Stability against breakup of charges (+5, −1, −2, −2) of masses (5, 1.5, 1.5, 1) in a plane

Four point charges move in a continuous plane, with H = Σ pᵢ²/2mᵢ + Σᵢ<ⱼ qᵢqⱼ/rᵢⱼ and ħ = 1. Particles 1 to 4 have charges +5, −1, −2, −2 and masses 5, 1.5, 1.5, 1. E is the bottom of the spectrum, at zero total momentum. Labels such as 12 name groups of particles. Is there a bound state, and by how much?

All bounds are rounded outwards (lower ones down, upper ones up). Percentages come from the printed numbers and, except the first trial function's, are rounded down.

By the HVZ theorem the continuum starts at the lowest breakup into two fragments. A trial energy proves binding only against lower bounds on those. A fragment with no attraction counts as 0, and a pair with attraction −g/r and ν = 1/mᵢ + 1/mⱼ has −2g²/ν. Triples are bounded below by a verified local energy (Barta) or by their pairs. Upper bounds come from Gaussians or from their own breakups. Rounded outwards:
12: g = 5, ν = 13/15, energy [−57.70, −57.69]
13: g = 10, ν = 13/15, energy [−230.77, −230.76]
14: g = 10, ν = 1.2, energy [−166.67, −166.66]
123: [−257.98, −257.18], at least 11% below its pair 13
124: [−196.00, −195.45], at least 17% below its pair 14
134: [−316.99, −316.00], at least 36% below its pair 13

The breakups are:
fragments | their charges | energy
134 + 2 | +1, −1 | [−316.99, −316.00]
123 + 4 | +2, −2 | [−257.98, −257.18]
13 + 24 | +3, −3 | [−230.77, −230.76]
124 + 3 | +2, −2 | [−196.00, −195.45]
14 + 23 | +3, −3 | [−166.67, −166.66]
12 + 34 | +4, −4 | [−57.70, −57.69]
234 + 1 | −5, +5 | 0
The lowest is 134 + 2. If the lowest breakup has oppositely charged fragments, their 1/r tail binds them. Here every breakup is of that type. So the system is bound whatever a trial function gives.

A first trial function is exp(−Σ aᵢⱼrᵢⱼ²), with a₁₂ = 3.0, a₁₃ = 190, a₁₄ = 58 and the rest zero. Its kinetic energy is Σaν ≈ (3.0 × 13/15 + 190 × 13/15 + 58 × 1.2) ≈ 237. Each ⟨1/r⟩ is √(2π/Ω), where Ω is the pair's resistance in a network of conductances aᵢⱼ: Ω₁₂ = 0.3333, Ω₁₃ = 0.005263, Ω₁₄ = 0.01724, Ω₂₃ = 0.3386, Ω₂₄ = 0.3506, Ω₃₄ = 0.02250. The potential energy is −5 × 4.342 − 10 × 34.55 − 10 × 19.09 + 2 × 4.308 + 2 × 4.233 + 4 × 16.71 ≈ −474. The total, about −237, is 25% short of −316.99.

Sums of such Gaussians, with every aᵢⱼ locally optimized as a random search adds terms, under a growing cap on their widths, give in ball arithmetic the upper bounds U. Margins are relative, and rounded down.
Gaussians | U | margin below −316.99 | below −316.00 (no proof) | seconds
1 | −237 | −25.3% | −25.0% | 0.02
3 | −297 | −6.31% | −6.02% | 0.08
8 | −315 | −0.628% | −0.317% | 0.3
20 | −320.39 | 1.07% | 1.38% | 1.0
60 | −322.07 | 1.60% | 1.92% | 3.0
200 | −322.27 | 1.66% | 1.98% | 12

U first passes −316.99 with 20 Gaussians. The system is bound, by at least 5.28. A separate splitting of H into triples gives E ≥ −326.5, so the binding energy is at most 10.5.

In the last trial state (⟨1/r⟩ is rounded so as to raise the energy, and ⟨r⟩ is uncertified):
pairs | qᵢqⱼ | ⟨1/r⟩ | ⟨r⟩ | ⟨r⟩ of the pair alone
12 | −5 | 11.280 | 0.207 | 0.0867
13 | −10 | 42.709 | 0.0485 | 0.0433
14 | −10 | 26.708 | 0.0798 | 0.0600
23 | +2 | 9.3753 | 0.214 | –
24 | +2 | 8.1658 | 0.228 | –
34 | +4 | 17.739 | 0.0969 | –